A ground-state bootstrap for a spin-½ chain with XYY, YYX, XZX and Z terms

Each site n ∈ ℤ has a spin ½, with Pauli matrices Xₙ, Yₙ, Zₙ, and

H = Σₙ [−XₙYₙ₊₁Yₙ₊₂ − YₙYₙ₊₁Xₙ₊₂ + 1.5 XₙZₙ₊₁Xₙ₊₂ + 0.5 Zₙ].

Without a trial state, bound ⟨XₙZₙ₊₁⟩ and the energy per site, e, in every translation-invariant ground state.

Bounds are rounded outwards (lower ones down, upper ones up). Widths and percentages come from the printed bounds.

A ground state is stationary and no local operator A can lower its energy, so ⟨[H, A]⟩ = 0 and ⟨A†[H, A]⟩ ≥ 0. Here

[H, Xₙ] = 2i(0.5Yₙ + Xₙ₋₂Yₙ₋₁Zₙ + 1.5Xₙ₋₁YₙXₙ₊₁ + Xₙ₋₁ZₙYₙ₊₁ + Yₙ₋₁ZₙXₙ₊₁ + ZₙYₙ₊₁Xₙ₊₂),
[H, Yₙ] = 2i(−0.5Xₙ + 1.5Xₙ₋₂Zₙ₋₁Zₙ − Yₙ₋₂Yₙ₋₁Zₙ − 1.5Xₙ₋₁XₙXₙ₊₁ − ZₙYₙ₊₁Yₙ₊₂ + 1.5ZₙZₙ₊₁Xₙ₊₂),
[H, Zₙ] = 2i(−Xₙ₋₂Yₙ₋₁Xₙ − 1.5Xₙ₋₂Zₙ₋₁Yₙ + Yₙ₋₂Yₙ₋₁Yₙ − Xₙ₋₁XₙYₙ₊₁ − Yₙ₋₁XₙXₙ₊₁ − XₙYₙ₊₁Xₙ₊₂ + YₙYₙ₊₁Yₙ₊₂ − 1.5YₙZₙ₊₁Xₙ₊₂).

A semidefinite program over locally translation-invariant density matrices on four spins gives only ⟨XₙZₙ₊₁⟩ ≥ −0.708. Each line adds one equation, or the real part of one inequality, rescaled and with its strings translated to the origin. It was picked for its gain and brevity, from up to 12 violated ones tried at that step. Its value at the previous optimum and the program's new bound follow.
- A = Z₁X₂ − iZ₁Y₂: ⟨Z₁ − 5X₁Y₂Y₃ + 6X₁Z₂X₃ − 5Y₁Y₂X₃ − 2X₁Y₂Y₃Z₄ + 3X₁Z₂X₃Z₄ − 2Y₁Y₂X₃Z₄⟩ ≤ −1 (was 4.41), and now ⟨XₙZₙ₊₁⟩ ≥ −0.675.
- A = Y₁: ⟨X₁ + 3X₁X₂X₃ − 3X₁Z₂Z₃ + 2Y₁Y₂Z₃ + 2Z₁Y₂Y₃ − 3Z₁Z₂X₃⟩ = 0 (was −0.91), and now ⟨XₙZₙ₊₁⟩ ≥ −0.674.
- A = X₁Y₂: ⟨4X₁X₂ − 2X₁Z₂ − Y₁Y₂ − 2Z₁X₃ − 2X₁Y₂Z₃Y₄ + 2X₁Z₂Y₃Y₄ − 3X₁Z₂Z₃X₄⟩ = 0 (was 1.05), and now ⟨XₙZₙ₊₁⟩ ≥ −0.672.
- A = Z₁Y₂: ⟨2X₁X₂ + Z₁X₂ + 2X₁X₃ − 3X₁Z₃ − 2Y₁Y₃ + 2X₁Y₂X₃Y₄ + 3X₁Z₂Y₃Y₄ − 2Y₁Y₂Y₃Y₄ + 2Z₁Z₂Y₃Y₄ − 3Z₁Z₂Z₃X₄⟩ = 0 (was −1.40), and now ⟨XₙZₙ₊₁⟩ ≥ −0.670.

Starting afresh from ⟨XₙZₙ₊₁⟩ ≤ 0.708:
- A = X₁X₂ − 2iY₁X₂ − 2Y₁Y₂: ⟨13Z₁ + 6Z₁Z₂ + 6X₁X₃ − 14X₁Y₂Y₃ + 27X₁Z₂X₃ − 8Y₁X₂Y₃ − 22Y₁Y₂X₃ + 12X₁Z₂X₃Z₄ − 8Y₁Y₂X₃Z₄ − 4Z₁Y₂Y₃X₄⟩ ≤ −6 (was 12.00), and now ⟨XₙZₙ₊₁⟩ ≤ 0.678.
- A = X₁Y₂: ⟨4X₁X₂ − 2X₁Z₂ − Y₁Y₂ − 2Z₁X₃ − 2X₁Y₂Z₃Y₄ + 2X₁Z₂Y₃Y₄ − 3X₁Z₂Z₃X₄⟩ = 0 (was −1.43), and now ⟨XₙZₙ₊₁⟩ ≤ 0.659.
- A = Y₁Z₂: ⟨2X₁X₂ + X₁Z₂ + 2X₁X₃ − 2Y₁Y₃ − 3Z₁X₃ − 3X₁Z₂Z₃Z₄ + 2Y₁X₂Y₃X₄ − 2Y₁Y₂Y₃Y₄ + 3Y₁Y₂Z₃X₄ + 2Y₁Y₂Z₃Z₄⟩ = 0 (was 1.05), and now ⟨XₙZₙ₊₁⟩ ≤ 0.650.
- A = Y₁Y₂ − iZ₁Y₂: ⟨3Z₁ + 8X₁Z₂ − 8Y₁Y₂ − 12X₁Y₂Y₃ + 15X₁Z₂X₃ − 8Y₁Y₂X₃ − 4X₁X₂Y₃Y₄ + 6X₁X₂Z₃X₄⟩ ≤ 0 (was 1.50), and now ⟨XₙZₙ₊₁⟩ ≤ 0.640.

Starting afresh from e ≤ 2.295:
- A = 3Z₁Y₂ + iZ₁Z₂: ⟨9Z₁ − 18X₁Z₂ + 12Y₁Y₂ − 18Z₁X₂ − 76X₁Y₂Y₃ + 93X₁Z₂X₃ − 40Y₁Y₂X₃ + 12X₁Y₂Y₃X₄ − 18X₁Z₂X₃X₄ + 12Y₁Y₂X₃X₄⟩ ≤ 0 (was 177.35), and now e ≤ 0.685.
- A = Y₁ + 2Y₁X₂: ⟨9Z₁ + 12X₁Z₂ + 4Z₁X₂ − 10X₁Y₂Y₃ + 33X₁Z₂X₃ − 26Y₁Y₂X₃ + 12X₁Z₂X₃X₄ − 8Y₁Y₂X₃X₄⟩ ≤ 0 (was 26.94), and now e ≤ 0.270.
- A = 2X₁X₂ − 2iX₁Y₂ − iY₁X₂: ⟨13Z₁ + 6Z₁Z₂ + 18X₁X₃ + 8X₁X₂X₃ − 21X₁Y₂Y₃ + 27X₁Z₂X₃ − 15Y₁Y₂X₃ − 8X₁Y₂Y₃Z₄ − 4Z₁Y₂Y₃X₄⟩ ≤ −6 (was 10.19), and now e ≤ 0.218.

The state may be averaged over complex conjugation and over the Pauli strings that commute with H, which settles many equations. With the remaining ones that fit the window (for single strings A within it), and the inequalities of all A on k adjacent spins, the bounds are as follows. Widths are those of e, relative to the estimate |e| ≈ 2.24025 from the trial state below.

spins | k | equations | ⟨XₙZₙ₊₁⟩ | e | width / |e| | time
3 | 1 | 1 | −0.708 to 0.708 | −2.550 to 0.142 | 120% | 0.08 s
4 | 2 | 5 | −0.625 to 0.578 | −2.295 to −0.185 | 94% | 0.1 s
5 | 3 | 22 | −0.493 to 0.432 | −2.24518 to −0.798 | 65% | 2 s
6 | 3 | 92 | −0.489 to 0.390 | −2.242 to −0.829 | 63% | 31 s

A matrix-product state of bond dimension 32 has ⟨XₙZₙ₊₁⟩ = −0.4869 and proves e ≤ −2.24025. On five spins:

conditions | ⟨XₙZₙ₊₁⟩
equations only | −0.662 to 0.635
equations, k = 1 | −0.628 to 0.605
equations, k = 2 | −0.572 to 0.546
equations, k = 3 | −0.493 to 0.432
e ≤ −2.24025 only | −0.511 to −0.456
equations, k = 3, e ≤ −2.24025 | −0.490 to −0.477

The interval from commutators, of width 0.925, is 17 times wider than the one from the trial energy, of width 0.055. On five spins positivity alone gives e ≥ −2.24669, and commutators raise that to −2.24518, closing about 23% of its gap to −2.24025. Without a trial state, the best bounds are −0.489 ≤ ⟨XₙZₙ₊₁⟩ ≤ 0.390 and −2.242 ≤ e ≤ −0.829. They come from the first table's row for six spins. The programs' certificates are not printed.